Periodic minorants for the fluxonium potential 0.5φ² + 6 cos φ + 0.6 cos 2φ

A Josephson junction shunted by an inductor, at half a flux quantum, has H = 4n² + V in units of its charging energy, with V = 0.5φ² + 6 cos φ + 0.6 cos 2φ. Here n = −i d/dφ, and φ runs over the whole line. Bound the two lowest levels, E₀ and E₁.

Bounds, including those on π² and E₁ − E₀, are rounded outwards (lower ones down, upper ones up). Gaps come from the printed numbers.

Replacing the cosines by −6.6 leaves an oscillator of frequency √8, so E₀ ≥ −5.19 and E₁ ≥ −2.36. To do better, take a whole number M, put z = cos(φ/M), and keep the first J of the positive terms in φ² = M²[2(1 − z) + (1/3)(1 − z)² + (4/45)(1 − z)³ + …], for |φ| ≤ πM. Neumann cuts at ±πM only lower the levels, so in each parity the lesser of the inner level and the least V outside is a lower bound. With M = 2, V > 13 outside, as π² > 9.8, and J = 1 gives V ≥ 4.8z⁴ + 7.2z² − 4z − 1.4 inside. The inner problem's lowest even and odd states ψ have the sign of a factor G, so μₜ = ∫zᵗGψ dφ are moments of a positive measure (Handy and Bessis). Write (H − E)Gh(z) = GR, with primes for d/dz. Then ∫GRψ dφ = 0 is their recursion.
For E₀, with G = 1 and μ₀ = 1:
  R = (z² − 1)h″ + zh′ + (4.8z⁴ + 7.2z² − 4z − 1.4 − E)h
  4.8μₜ₊₄ + 7.2μₜ₊₂ − 4μₜ₊₁ + [0.2(5t² − 7) − E]μₜ − t(t − 1)μₜ₋₂ = 0
  μ₄ = (7 + 5E + 20μ₁ − 36μ₂)/24
  μ₅ = (2μ₁ + 5Eμ₁ + 20μ₂ − 36μ₃)/24
  μ₆ = (−1 − 15E − 60μ₁ + 82μ₂ + 10Eμ₂ + 40μ₃)/48
At E = 0.78,
  h = z⁶ + 5z⁵ + 5z⁴ − 18z³ − 24.4z² + 15.82z + 22.1
  h′ = 6z⁵ + 25z⁴ + 20z³ − 54z² − 48.8z + 15.82
  h″ = 30z⁴ + 100z³ + 60z² − 108z − 48.8
  R = 4.8z¹⁰ + 24z⁹ + 31.2z⁸ − 54.4z⁷ − 67.3z⁶ + 40.436z⁵ + 41.5z⁴ − 11.256z³ − 8.568z² + 0.9324z + 0.622
R is positive for −1 < z < 1, with minimum 0.026 at z ≈ 0.888. As h > 0 too, the local energy E + R/h exceeds E, and E₀ > 0.78 (Barta).
For E₁, with G = sin(φ/4) and μ₀ = 1:
  R = (z² − 1)h″ + (2z + 1)h′ + (4.8z⁴ + 7.2z² − 4z − 1.15 − E)h
  4.8μₜ₊₄ + 7.2μₜ₊₂ − 4μₜ₊₁ + [0.05(20t² + 20t − 23) − E]μₜ + tμₜ₋₁ − t(t − 1)μₜ₋₂ = 0
  μ₄ = (23 + 20E + 80μ₁ − 144μ₂)/96
  μ₅ = (−20 − 17μ₁ + 20Eμ₁ + 80μ₂ − 144μ₃)/96
  μ₆ = (11 − 60E − 320μ₁ + 238μ₂ + 40Eμ₂ + 160μ₃)/192
At E = 0.91,
  h = z⁶ + 2z⁵ − 2z⁴ − 13z³ − 7.1z² + 17.73z + 15.28
  h′ = 6z⁵ + 10z⁴ − 8z³ − 39z² − 14.2z + 17.73
  h″ = 30z⁴ + 40z³ − 24z² − 78z − 14.2
  R = 4.8z¹⁰ + 9.6z⁹ − 2.4z⁸ − 52z⁷ − 16.54z⁶ + 61.384z⁵ + 18.344z⁴ − 21.164z³ − 3.878z² + 1.6162z + 0.4532
R is positive for −1 < z < 1, with minimum 0.024 at z ≈ 0.456. Also h > 0, so E₁ > 0.91.

The table has the best bounds found for other M and J too, each with an exactly checked h. Diagonalization guides the choice of M, E and the highest moment, and the times leave out the lower orders run first. The gap is from E₀'s lower bound to its best upper bound, which is given below, relative to E₁ − E₀ ≈ 0.221.

M | J | highest moment in either parity | E₀ ≥ | E₁ ≥ | gap | seconds
2 | 1 | 12 | 0.79 | 0.94 | 2.9 | 0.2
2 | 2 | 16 | 1.24 | 1.43 | 0.83 | 0.3
3 | 1 | 20 | 1.15 | 1.33 | 1.2 | 0.4
3 | 3 | 24 | 1.4143 | 1.6341 | 0.037 | 0.6
4 | 4 | 32 | 1.42223 | 1.64341 | 0.0011 | 2
5 | 8 | 40 | 1.42248114 | 1.64371167 | 2.8×10⁻⁶ | 3

For M = 3 and J = 3 the potential is 19.2z⁶ − 28.8z⁴ + 23.6z³ + 13.5z² − 31.2z + 10.3. Moments up to z⁸, z¹², z¹⁶, z²⁰ and z²⁴ give E₀ ≥ −1.4, 1.19, 1.400, 1.4141 and 1.4143.

From above, a Gaussian of variance v, and φ times it, have the energies
  1/v + 0.5v + 6 exp(−0.5v) + 0.6 exp(−2v)
  3/v + 1.5v + 6(1 − v) exp(−0.5v) + 0.6(1 − 4v) exp(−2v)

oscillator states of each parity | v | E₀ ≤ | E₁ ≤
1 | 3 | 3.18 | 2.81
4 | 1 | 1.4236 | 1.643763
12 | 0.7 | 1.42248175 | 1.64371190
45 | 0.6 | 1.42248175 | 1.64371190

So the best bounds put the transition energy E₁ − E₀ in [0.22122992, 0.22123076].